Cutting the dication of naphthalene into fragments: lower bounds in the Hubbard model

The neutral parent is C₁₀H₈, with the SMILES c1ccc2ccccc2c1. Its 10 carbons, numbered in that order, have one π orbital each, and the 11 bonds are 1–2–…–10, 1–10 and 4–9. The Hamiltonian is H = −t Σ hᵢⱼ + U Σ nᵢ↑nᵢ↓, where hᵢⱼ = Σσ (c†ᵢσ cⱼσ + h.c.) hops along a bond. Here t = 1 and U = 4, so energies are in units of t.

We bound E₀, the lowest energy of this finite lattice model with eight π electrons, using interacting pieces of at most six atoms.

Bounds are rounded outwards (lower ones down, upper ones up), unless marked “about”. Gaps and percentages come from the printed numbers.

From above, the best determinant found, which breaks spin symmetry with |n↑ − n↓| up to 0.70, gives −6.607 and a Lanczos vector of spin 0 over 44,100 determinants gives E₀ ≤ −8.069, with a hopping energy of −10.6. For a lower bound, put xᵢ = nᵢ − 1 and qᵢ = xᵢ²/2. Since Σxᵢ = −2, the on-site terms equal 4Σqᵢ − 4, and any multiple μ(Σxᵢ + 2) can be subtracted. If H is cut into pieces, E₀ is at least the sum of their lowest eigenvalues, each taken over all electron numbers N and spins S (Anderson's bound).

Start with the bonds. Each term is shared equally among those of the 11 pieces that contain it. Here μ = −2.4, which leaves a constant of 0.8. Like pieces share a row.

piece | how many | N, S | energy ≥
−h₁₂ + 2(q₁ + q₂) + 1.2(x₁ + x₂) | 6 | 2, 0 | −1.237
−h₃₄ + 2q₃ + (4/3)q₄ + 1.2x₃ + 0.8x₄ | 4 | 2, 0 | −1.350
−h₄₉ + (4/3)(q₄ + q₉) + 0.8(x₄ + x₉) | 1 | 2, 0 | −1.442

So E₀ ≥ 0.8 − 6×1.237 − 4×1.350 − 1.442 = −13.464. The pieces' ground states disagree: ⟨q₃⟩ is 0.138 in {2, 3} but 0.158 in {3, 4} (the symmetry-averaged trial state has 0.175). Moving a little of a term to the piece where it contributes the higher energy raises the sum.

The next table tunes the shares, then adds a free-electron piece that spans the whole graph (its minimum is −Σ|one-electron levels|), and then lets overlapping pieces trade terms Sᵢ·Sⱼ, xᵢxⱼ and longer hops that cancel in the sum. Each entry has its own tuned μ.

pieces | how many | atoms in each | equal | tuned | free piece | trades | gap/hopping energy | seconds
bonds | 11 | 2 | −13.32 | −13.17 | −11.01 | −11.01 | 28% | 0.7
stars (an atom and its neighbours) | 10 | 3–4 | −10.48 | −9.96 | −9.87 | −9.31 | 12% | 1.1
connected triples | 14 | 3 | −11.10 | −10.72 | −10.25 | −9.53 | 14% | 1.1
hexagons | 2 | 6 | −8.72 | −8.72 | −8.72 | −8.59 | 4.9% | 4.7
connected sets of four | 20 | 4 | −10.54 | −9.47 | −9.47 | −9.13 | 10% | 4.9
bonds with all their neighbours | 11 | 4–6 | −10.10 | −9.24 | −9.24 | −8.96 | 8.4% | 11

For the hexagons, the three steps remove 0%, 0% and 20% of the equal shares' gap. Without the free piece, the tuned bonds do worse than simply dropping U, which gives about −12.45.

Here is a whole certificate on the hexagons, with the shares from the column “trades” rounded. Here μ = −1.67, which leaves a constant of −0.66. Copies are images under the symmetries of H. A piece's slack is its mean in the symmetry-averaged trial state less its bound.

piece | copies | N, S | energy ≥ | slack
−(h₁₂ + h₁,₁₀ + h₂₃) − 0.08(h₁₄ + h₂₉) + 0.08(h₁₉ + h₂₄) − 0.84(h₃₄ + h₉,₁₀) − 0.16(h₃₉ + h₄,₁₀) − 0.38h₄₉ + 4(q₁ + q₂ + q₃ + q₁₀) + 2(q₄ + q₉) + 1.67(x₁ + x₂ + x₃ + x₁₀) + 0.72(x₄ + x₉) | 2 | 5, 1/2 | −3.408 | 0.166
0.08(h₁₄ + h₂₉ + h₄₇ + h₆₉) − 0.08(h₁₉ + h₂₄ + h₄₆ + h₇₉) − 0.16(h₃₄ + h₄₅ + h₈₉ + h₉,₁₀) + 0.16(h₃₉ + h₄₈ + h₄,₁₀ + h₅₉) − 0.24h₄₉ + 0.23(x₄ + x₉) | 1 | free | −1.126 | 0.200

So E₀ ≥ −0.66 − 2×3.408 − 1.126 = −8.602. The slacks of all copies add up to 0.532, which is this certificate's gap up to rounding, and 62% of that lies in the piece on {1, 2, 3, 4, 9, 10} and its image. The best entry in the table of all the cuts gives −8.59 ≤ E₀ ≤ −8.069.